Bounds from closed walks for the Hubbard model on the fluorite net at n = 1

Spin-½ electrons move on an infinite three-dimensional lattice with sites A, B and C in each cell. Each cell's bonds, with the far end's cell offset in brackets, are A–B, A–C, A–C(1,0,0), B–A(1,0,0), A–C(0,1,0), B–A(0,1,0), A–C(0,0,1), B–A(0,0,1). Coordination numbers are 8 for A, and 4 for B and C.

  H = −Σ_bonds t T_ij + Σ_sites U d_i,

with T_ij = Σ_σ (c†_iσ c_jσ + h.c.), n_i = n_i↑ + n_i↓ and d_i = n_i↑ n_i↓. Here t = 1 and U = 8. There is n = 1 electron per site, and e is the ground-state energy per site. What do closed walks prove about e and ⟨d⟩?

Bounds are rounded outwards (lower ones down, upper ones up). Gaps come from the printed bounds, as does the percentage after “at least”, which is rounded down.

The Langer–Mattis bound. The lattice is bipartite, with A on one side and B and C on the other, so averaging over particle–hole conjugation makes every ⟨n_iσ⟩ = ½. Then b_iσ = (2n_i,−σ − 1)c_iσ has {b, b†} = 1 and ⟨{c, b†}⟩ = 0, so c and b obey Pauli's principle as two orbitals would. Since d = (c†b + b†c)/4 + n_σ/2, H is quadratic in them apart from U/4 per site, and a level ε of the hopping matrix gives the block [[ε, 1], [1, 0]] for each spin. Filling the negative levels gives
  e ≥ 2 − avg √(ε² + 4),
where avg is the mean over that matrix's spectrum. The Fermi sea in a staggered magnetic field ±Δ has ⟨d_i⟩ = ¼ − m_i², m_i being its staggered shift of ⟨n_i↑⟩. With |U|m² ≥ 2Δm − Δ²/|U|,
  e ≤ 2 + Δ²/8 − avg √(ε² + Δ²).

At wave vector k the levels solve ε³ − (8 + 4 cos k₁ + 4 cos k₂ + 4 cos k₃ + 4 cos(k₁ − k₃) + 4 cos(k₁ − k₂) + 4 cos(k₂ − k₃))ε = 0. Let w count the walks of j steps to each site. Then Σw², averaged over the start, is M_2j = avg ε^2j.
  From A, by j:
    1: 1 on B(−1,0,0), B(0,−1,0), B(0,0,−1), B, C, C(0,0,1), C(0,1,0), C(1,0,0). Σw² = 8.
    2: 8 on A; 2 on A(−1,0,0), A(−1,0,1), A(−1,1,0), A(0,−1,0), A(0,−1,1), A(0,0,−1), A(0,0,1), A(0,1,−1), A(0,1,0), A(1,−1,0), A(1,0,−1), A(1,0,0). Σw² = 112.
    3: 14 on 8 sites; 4 on 24 sites; 2 on 24 sites. Σw² = 2048.
    4: 112 on A; 48 on 12 sites; 16 on 6 sites; 8 on 24 sites; 4 on 12 sites. Σw² = 43456.
    5: 256 on 8 sites; 120 on 24 sites; 68 on 24 sites; 24 on 32 sites; 12 on 48 sites; 8 on 24 sites; 4 on 24 sites. Σw² = 1008128.
    6: 2048 on A; 1128 on 12 sites; 576 on 6 sites; 336 on 24 sites; 192 on 12 sites; 72 on 24 sites; 48 on 8 sites; 24 on 48 sites; 8 on 12 sites. Σw² = 24776704.
  From B (and likewise C), by j:
    1: 1 on A, A(0,0,1), A(0,1,0), A(1,0,0). Σw² = 4.
    2: 4 on B; 2 on 6 sites; 1 on 16 sites. Σw² = 56.
    3: 14 on 4 sites; 4 on 12 sites; 2 on 12 sites. Σw² = 1024.
    4: 56 on B; 36 on 6 sites; 24 on 12 sites; 20 on 4 sites; 12 on 4 sites; 8 on 6 sites; 6 on 24 sites; 4 on 24 sites; 2 on 24 sites. Σw² = 21728.
    5: 256 on 4 sites; 120 on 12 sites; 68 on 12 sites; 24 on 16 sites; 12 on 24 sites; 8 on 12 sites; 4 on 12 sites. Σw² = 504064.
    6: 1024 on B; 752 on 6 sites; 564 on 12 sites; 460 on 4 sites; 384 on 4 sites; 288 on 6 sites; 224 on 24 sites; 168 on 24 sites; 96 on 12 sites; 88 on 12 sites; 48 on 18 sites; 36 on 24 sites; 32 on 12 sites; 24 on 20 sites; 16 on 24 sites; 12 on 48 sites; 8 on 12 sites; 4 on 24 sites. Σw² = 12388352.
So M_2 = (8 + 2 × 4)/3 = 16/3, M_4 = (112 + 2 × 56)/3 = 224/3, M_6 = (2048 + 2 × 1024)/3 = 4096/3, M_8 = (43456 + 2 × 21728)/3 = 86912/3, M_10 = 2016256/3 and M_12 ≈ 16518000. Numbers marked ≈ are rounded from exact fractions, which the later steps use.

In x = ε², the square root has negative even derivatives and positive odd ones. So Gauss's quadrature overestimates its mean, and Radau's, with an extra node at x = 0, underestimates it.
  One Gauss node, at M_2: e ≥ 2 − √(16/3 + 4) ≥ −1.0551.
  One Radau node, at M_4/M_2 = 14 with weight M_2²/M_4 = 8/21, and Δ = 3.5: 2 + 1.53125 − (13/21) × 3.5 − (8/21)√(14 + 12.25) gives e ≤ −0.5872.
More nodes are zeros of the orthogonal polynomials P_(j+1) = εP_j − a_j P_(j−1), with a_j = 16/3, 26/3, 90/13, 642/65, 9646/1605, ≈10.214. Each sum is of weight × square root, and its bound is certified from unrounded values.
  Gauss, to M_6: 13x² − 272x + 480 = 0 at 1.945629 and 18.977448; 0.801096 × 2.438366 + 0.198904 × 4.793480 ≈ 2.906808, so e ≥ −0.9069.
  Radau, to M_8, Δ = 3.5: 5x² − 154x + 876 = 0 at 7.52853 and 23.27147; 0.48858 × 3.50000 + 0.41721 × 4.44731 + 0.09421 × 5.95999 ≈ 4.12698, so e ≤ −0.5957.
  Gauss, to M_10: 321x³ − 11816x² + 96604x − 71232 = 0 at 0.81724, 10.76195 and 25.23078; 0.63528 × 2.19482 + 0.30327 × 3.84213 + 0.06145 × 5.40655 ≈ 2.89176, so e ≥ −0.8918.
  Radau, to M_12, Δ = 3.5: 371x³ − 17446x² + 228368x − 746248 = 0 at 4.92955, 15.13533 and 26.95937; 0.43468 × 3.50000 + 0.35953 × 4.14482 + 0.16804 × 5.23310 + 0.03775 × 6.26174 ≈ 4.12732, so e ≤ −0.5960.
Walks of 16 steps give −0.8898 ≤ e ≤ −0.5960, and of 24 or 32 steps give −0.8894 ≤ e ≤ −0.5960, in 0.2 s. By Radau's rule the lower formula is at most −0.8893.

Anderson's bound instead spreads one cell of H − μN over equivalent terms of an operator h on the sites A000 B000 A001 C001 A010 A100, numbered from 1, and takes its lowest level over all particle numbers. Sites are named by position, so B100 is site B of cell (1,0,0). The best weights, at μ = 4, round to
  h = −4.04(T_12 + T_23)/2 − 1.4(T_14 + T_34)/2 − 2.56(T_25 + T_26)/2 + 6.95(d_1 + d_3)/2 + 1.05(d_5 + d_6)/2 + 14.58 d_2 + 1.42 d_4 − 3.48(n_1 + n_3)/2 − 0.52(n_5 + n_6)/2 − 7.29 n_2 − 0.71 n_4.
With 0, 1, 2, … electrons the lowest levels are about 0.00, −8.84, −12.93, −14.21, −15.16, −15.79, −15.963, −15.79, −15.16, −14.20, −12.92, −8.84, 0.00. The proved minimum gives e ≥ [−15.9626 + 4 × 3]/3 ≥ −1.3209.
Below, U varies, and the best bounds' gap is relative to |upper bound|.
U | Langer–Mattis | cluster | upper bound | gap
2 | −1.4101 | −2.2389 | −1.2825 | 9.9%
4 | −1.1903 | −1.8732 | −0.9623 | 24%
8 | −0.8894 | −1.3209 | −0.5960 | 49%
16 | −0.5687 | −0.7303 | −0.3228 | 76%
32 | −0.3173 | −0.3532 | −0.1652 | 92%
The cluster is better in no row. At large U the two formulas tend to −(32/3)/|U| and −(16/3)/|U|.

At U = 8, a Hartree–Fock state (local spins up to 0.45, a net spin of 0.17 per site) improves the upper bound to −0.5991, so at least 1% of the gap between the two 32-step bounds lies on the upper side. Thus −0.8894 ≤ e ≤ −0.5991. The lower bound comes from walks of 32 steps, by a separate certificate that is not shown. Since e is concave in U with slope ⟨d⟩, the chord to U = 32 gives ⟨d⟩ ≥ (−0.3173 + 0.5991)/24 ≥ 0.011, and that to U = 2 gives ⟨d⟩ ≤ (−0.5991 + 1.4101)/6 ≤ 0.136. Uncertified, the lower formula's slope is 0.059, and the best trial state has 0.062.